Ground-state phase diagram of the Ising model on the square-kagome lattice

The infinite square-kagome lattice has sites (−1,−1), (1,−1), (−1,1), (1,1) of type A and (3,0), (0,3) of type B, repeated with periods (6,0) and (0,6), with metric R² = x² + y². Each site has a spin σ = ±1, and H = Σ J σᵢσⱼ, counting each pair once, with couplings labelled by symmetry class.

class | R² | example | pairs per site
1 | 4 | (−1,1) to (1,1), A–A | 2/3
2 | 5 | (1,1) to (3,0), A–B | 4/3
5 | 17 | (1,1) to (−3,0), A–B | 4/3
6 | 18 | (3,0) to (0,3), B–B | 2/3

Bound the ground-state energy per site, E₀, for all real J₁, J₂, J₅ and J₆.

With spatial averages C = ⟨σᵢσⱼ⟩, the energy per site is E = (2/3)J₁C₁ + (4/3)J₂C₂ + (4/3)J₅C₅ + (2/3)J₆C₆. An inequality that holds in every state of a small cluster can be averaged over all the cluster's symmetry images. That makes it a linear constraint on these moments in any configuration, periodic or not. Below, a, b, c, … are the values on a cluster's sites, in order, and brackets give the classes of their pairs.

On the triangle a (3,0), b (−1,1), c (1,1) [bc in class 1; ac in 2; ab in 5], ⟨(a+b−c)²⟩ = 3 − 2C₁ − 2C₂ + 2C₅ ≥ 1, as the sum is odd, so L₁ = 1 − C₁ − C₂ + C₅ ≥ 0.
On the sites of L₁, (a−b+c)² ≥ 1 gives L₂ = 1 − C₁ + C₂ − C₅ ≥ 0.
On the triangle a (3,0), b (1,1), c (0,3) [ab, bc in 2; ac in 6], (a−b+c)² ≥ 1 gives L₃ = 1 − 2C₂ + C₆ ≥ 0.
On (−3,0), (1,1), (0,3) [bc in 2; ab in 5; ac in 6], (a+b−c)² ≥ 1 gives L₄ = 1 − C₂ + C₅ − C₆ ≥ 0.
On (0,−3), (−3,0), (1,1) [ac, bc in 5; ab in 6], (a+b−c)² ≥ 1 gives L₅ = 1 − 2C₅ + C₆ ≥ 0.
On the sites of L₅, (a+b+c)² ≥ 1 gives L₆ = 1 + 2C₅ + C₆ ≥ 0.
On the sites of L₄, (b+c−a)² ≥ 1 gives L₇ = 1 + C₂ − C₅ − C₆ ≥ 0.
On the sites of L₃, (a+b+c)² ≥ 1 gives L₈ = 1 + 2C₂ + C₆ ≥ 0.
On (1,−1), (3,0), (1,1) [ac in 1; ab, bc in 2], (a−b+c)² ≥ 1 gives L₉ = 1 + C₁ − 2C₂ ≥ 0.
On (1,−1), (−3,0), (1,1) [ac in 1; ab, bc in 5], (a−b+c)² ≥ 1 gives L₁₀ = 1 + C₁ − 2C₅ ≥ 0.
On the sites of L₁₀, (a+b+c)² ≥ 1 gives L₁₁ = 1 + C₁ + 2C₅ ≥ 0.
On the sites of L₉, (a+b+c)² ≥ 1 gives L₁₂ = 1 + C₁ + 2C₂ ≥ 0.

These enclose a polytope with 7 vertices. As E is linear, its least value at a vertex bounds E₀ from below.

vertex | k with Lₖ = 0 | C₁ | C₂ | C₅ | C₆ | E
I | 1, 2, 3, 4, 5, 7, 9, 10 | 1 | 1 | 1 | 1 | (2J₁ + 4J₂ + 4J₅ + 2J₆)/3
II | 1, 2, 3, 5, 6, 8 | 1 | 0 | 0 | −1 | (2J₁ − 2J₆)/3
III | 1, 2, 4, 6, 7, 8, 11, 12 | 1 | −1 | −1 | 1 | (2J₁ − 4J₂ − 4J₅ + 2J₆)/3
IV | 4, 7, 9, 10, 11, 12 | −1 | 0 | 0 | 1 | (2J₆ − 2J₁)/3
V | 3, 5, 6, 8, 9, 10, 11, 12 | −1 | 0 | 0 | −1 | (−2J₁ − 2J₆)/3
VI | 1, 3, 4, 6, 9, 11 | 0 | 1/2 | −1/2 | 0 | (2J₂ − 2J₅)/3
VII | 2, 5, 7, 8, 10, 12 | 0 | −1/2 | 1/2 | 0 | (2J₅ − 2J₂)/3

Periodic structures realize these:
I: σ = +1 everywhere.
II: σ = −1 only where y ≡ 0 mod 2 (6-site cell).
III: σ = −1 on type A and σ = +1 on type B.
IV: σ = +1 only where x − y ≡ 1, 2 mod 3 (6-site cell).
V: σ = −1 only where 2x + y ≡ 0, 1, 5 mod 6 (6-site cell).
VI: σ = +1 only at (1,−1), (3,0), (1,1), (5,1), (−1,5), with periods (6,6), (6,−6) (12-site cell).
VII: σ = −1 only where 3x + y ≡ 2, 3, 4 mod 12 (12-site cell).

As all 7 are realized, the bound is always exact. A realized vertex is a ground state wherever no adjacent vertex (in brackets) is lower, for example:
V: J₁ + J₂ + J₅ + J₆ ≥ 0 (I), J₁ ≥ 0 (II), J₁ + J₆ ≥ J₂ + J₅ (III), J₆ ≥ 0 (IV), J₁ + J₂ + J₆ ≥ J₅ (VI), J₁ + J₅ + J₆ ≥ J₂ (VII).
VI: J₁ + J₂ + 3J₅ + J₆ ≥ 0 (I), J₁ + J₅ ≥ J₂ + J₆ (II), J₁ + J₆ ≥ 3J₂ + J₅ (III), J₅ + J₆ ≥ J₁ + J₂ (IV), J₅ ≥ J₁ + J₂ + J₆ (V).
VII: J₁ + 3J₂ + J₅ + J₆ ≥ 0 (I), J₁ + J₂ ≥ J₅ + J₆ (II), J₁ + J₆ ≥ J₂ + 3J₅ (III), J₂ + J₆ ≥ J₁ + J₅ (IV), J₂ ≥ J₁ + J₅ + J₆ (V).

The last table starts from the box in which each moment has its own range, and admits the Lₖ by cluster size. It counts the region's vertices and those that a structure realizes. The searches whose results were kept took 0.4 s.

inequalities | vertices | realized | relative volume
none | 16 | 2 | 12.0
up to 3 sites | 7 | 7 | 1.00